Ground-space overlaps and the gap of a 4-state chain with a matrix-product ground state

On an infinite chain with the states |0⟩, |1⟩, |2⟩, |3⟩, Ω has amplitudes ⋯A(s₁)A(s₂)⋯, where
A(0) = [[0,1], [1,0]]
A(1) = [[1,0], [1,0]]
A(2) = [[1,0], [0,2]]
A(3) = [[0,2], [−1,1]]
In H = Σhᵢ, each h projects 2 adjacent sites on the kernel of their density matrix in Ω. Bound the bulk gap Δ.

All bounds are rounded outwards (lower ones down, upper ones up). Percentages come from the printed bounds.

The entries of A(s₁)A(s₂) give the 2-site states that occur in Ω:
(1,1): |00⟩ + |01⟩ − |03⟩ + |11⟩ + |12⟩ + |21⟩ + |22⟩ + 2|30⟩ + 2|31⟩ − 2|33⟩
(1,2): 2|02⟩ + |03⟩ + |10⟩ + 2|13⟩ + |20⟩ + 2|23⟩ + 4|32⟩ + 2|33⟩
(2,1): |01⟩ + |02⟩ + |11⟩ + |12⟩ + 2|20⟩ + 2|21⟩ − 2|23⟩ + |30⟩ − |32⟩ − |33⟩
(2,2): |00⟩ + 2|03⟩ + |10⟩ + 2|13⟩ + 4|22⟩ + 2|23⟩ − |30⟩ + 2|32⟩ − |33⟩
They span 4 of 16 dimensions. Products of length 1 span all 2×2 matrices and 2 sites have exactly 4 zero-energy states. So on any longer stretch those differ only by their end indices, and Ω is the infinite chain's only one.

Lower bounds. Let εₘ be the least nonzero level of m consecutive terms with open ends. Terms more than 1 apart commute, so their products are ≥ 0, and ‖h‖ ≤ 1. Squaring the block and adding its translates, as Knabe did, then gives Δ ≥ (mεₘ − 1)/(m − 1). Gosset and Mozgunov's weights j(m + 1 − j) on the terms give (25/21)(ε₄ − 1/5) at m = 4. A semidefinite program also finds a γ for which H² − γH splits into positive m-term pieces and positive distant products, so Δ ≥ γ.
m | largest matrix | εₘ ≥ | Knabe | Gosset–Mozgunov | unknowns in the program | γ | seconds
2 | 64 | 0.5444 | 0.0888 | 0.0888 | 78 | 0.201 | 0.07
3 | 256 | 0.4365 | 0.154 | 0.189 | 1830 | 0.2495 | 6
4 | 1024 | 0.3752 | 0.166 | 0.208 | – | not run | 1

The transfer map E(X) = ΣA(s)XA(s)ᵀ is [[2,0,0,5], [1,2,−1,2], [1,−1,2,2], [3,−1,−1,5]] on X₁₁,X₁₂,X₂₁,X₂₂. From (x − 3)(x − 7)(x² − x − 1) = 0 its top eigenvalue is λ = 7, with left eigenvector L = [[16,−5], [−5,30]] and right R = [[2,1], [1,2]]. The next in modulus is 3, so the correlation length is 1.18.

Inner products of n-site ground states are entries of Eⁿ:
E²: [[19,−5,−5,35], [9,3,−6,17], [9,−6,3,17], [19,−6,−6,36]]
E³: [[133,−40,−40,250], [66,−5,−32,124], [66,−32,−5,124], [134,−42,−42,251]]
E⁴: [[936,−290,−290,1755], [467,−102,−183,876], [467,−183,−102,876], [937,−293,−293,1757]]
E⁵: [[6557,−2045,−2045,12295], [3277,−897,−1140,6145], [3277,−1140,−897,6145], [6559,−2050,−2050,12298]]
They fix δ = ‖G_XY G_YZ − G_XYZ‖, where G projects on the zero-energy states of adjacent stretches X, Y, Z. Following Fannes, Nachtergaele and Werner, cover the chain by blocks XY of m terms, s = |X| = |Z| sites apart. Each is at least εₘ(1 − G), and those projectors add up to an operator with gap at least 1 − 2δ. Averaging over the s placements gives Δ ≥ (s/m)εₘ(1 − 2δ):
2+1+2 sites: δ ≤ 0.457, Δ ≥ (2/2)·0.5444·0.086 ≥ 0.0468
2+2+2 sites: δ ≤ 0.191, Δ ≥ (2/3)·0.4365·0.618 ≥ 0.179
3+2+3 sites: δ ≤ 0.196, Δ ≥ (3/4)·0.3752·0.608 ≥ 0.171
Nachtergaele's martingale method instead sorts an excitation by the leftmost site Z at which it leaves the ground space. If YZ has n sites and m terms, X is infinite and δ√n < 1, then Δ ≥ εₘ(1 − δ√n)²/m:
∞+2+1 sites: δ ≤ 0.182, δ√3 ≤ 0.316, Δ ≥ 0.5444·0.684²/2 ≥ 0.127
∞+3+1 sites: δ ≤ 0.0783, δ√4 ≤ 0.157, Δ ≥ 0.4365·0.843²/3 ≥ 0.103
∞+4+1 sites: δ ≤ 0.0337, δ√5 ≤ 0.076, Δ ≥ 0.3752·0.924²/4 ≥ 0.0800

One site has density matrix [[82,61,46,19], [61,72,72,−3], [46,72,252,57], [19,−3,57,168]]/574. A single mode Σₓe^(ikx)(Oₓ − ⟨O⟩)Ω is orthogonal to Ω, so Δ is at most its energy f/S, where f and S are the Fourier sums over all x of ⟨O₀†HOₓ⟩ and of the connected Cₓ = ⟨O₀†Oₓ⟩. Cₓ and S come from unrounded values. The 9 best distinct bounds from the |s⟩⟨t|, with k the best multiple of π/2 or π/3 for each O:
O | ⟨O⟩ | C₀, C₁, C₂ | f | k | S | Δ ≤
|0⟩⟨2| | 23/287 | 0.433, 0.0331, 0.00588 | 0.6355 − 0.03397 cos k | 0 | 0.5099 | 1.18
|1⟩⟨3| | −3/574 | 0.293, 0.0109, 0.00922 | 0.485 − 0.0174 cos k | 0 | 0.345 | 1.36
|2⟩⟨0| | 23/287 | 0.136, 0.0331, 0.00588 | 0.1642 + 0.02786 cos k | 0 | 0.2137 | 0.899
|2⟩⟨1| | 36/287 | 0.110, 0.0146, 0.00396 | 0.159 + 0.00108 cos k | 0 | 0.149 | 1.08
|2⟩⟨2| | 18/41 | 414/1681, 0.0442, −0.00274 | 0.374 + 0.0870 cos k | 0 | 0.330 | 1.40
|2⟩⟨3| | 57/574 | 0.283, 0.0812, 0.0360 | 0.3315 + 0.03436 cos k | 0 | 0.5770 | 0.635
|3⟩⟨0| | 19/574 | 0.142, −0.0265, 0.00346 | 0.1656 − 0.06546 cos k | 0 | 0.09656 | 1.04
|3⟩⟨1| | −3/574 | 0.125, 0.0109, 0.00922 | 0.1479 − 0.01451 cos k | 0 | 0.1773 | 0.753
|3⟩⟨2| | 57/574 | 0.429, 0.0812, 0.0360 | 0.4425 − 0.05036 cos k | 0 | 0.7233 | 0.543
Optimizing a plane wave of one tensor that replaces the A's on 1, 2, 3, 4 sites (12, 48, 192, 768 parameters, 4 s) gives Δ ≤ 0.2545, 0.2528, 0.2527, 0.2527 at k = 0.

So 0.2495 ≤ Δ ≤ 0.2527, a width of 1.3% of the upper bound. Overlapping blocks reach 71% of the upper bound, and the martingale method 50%.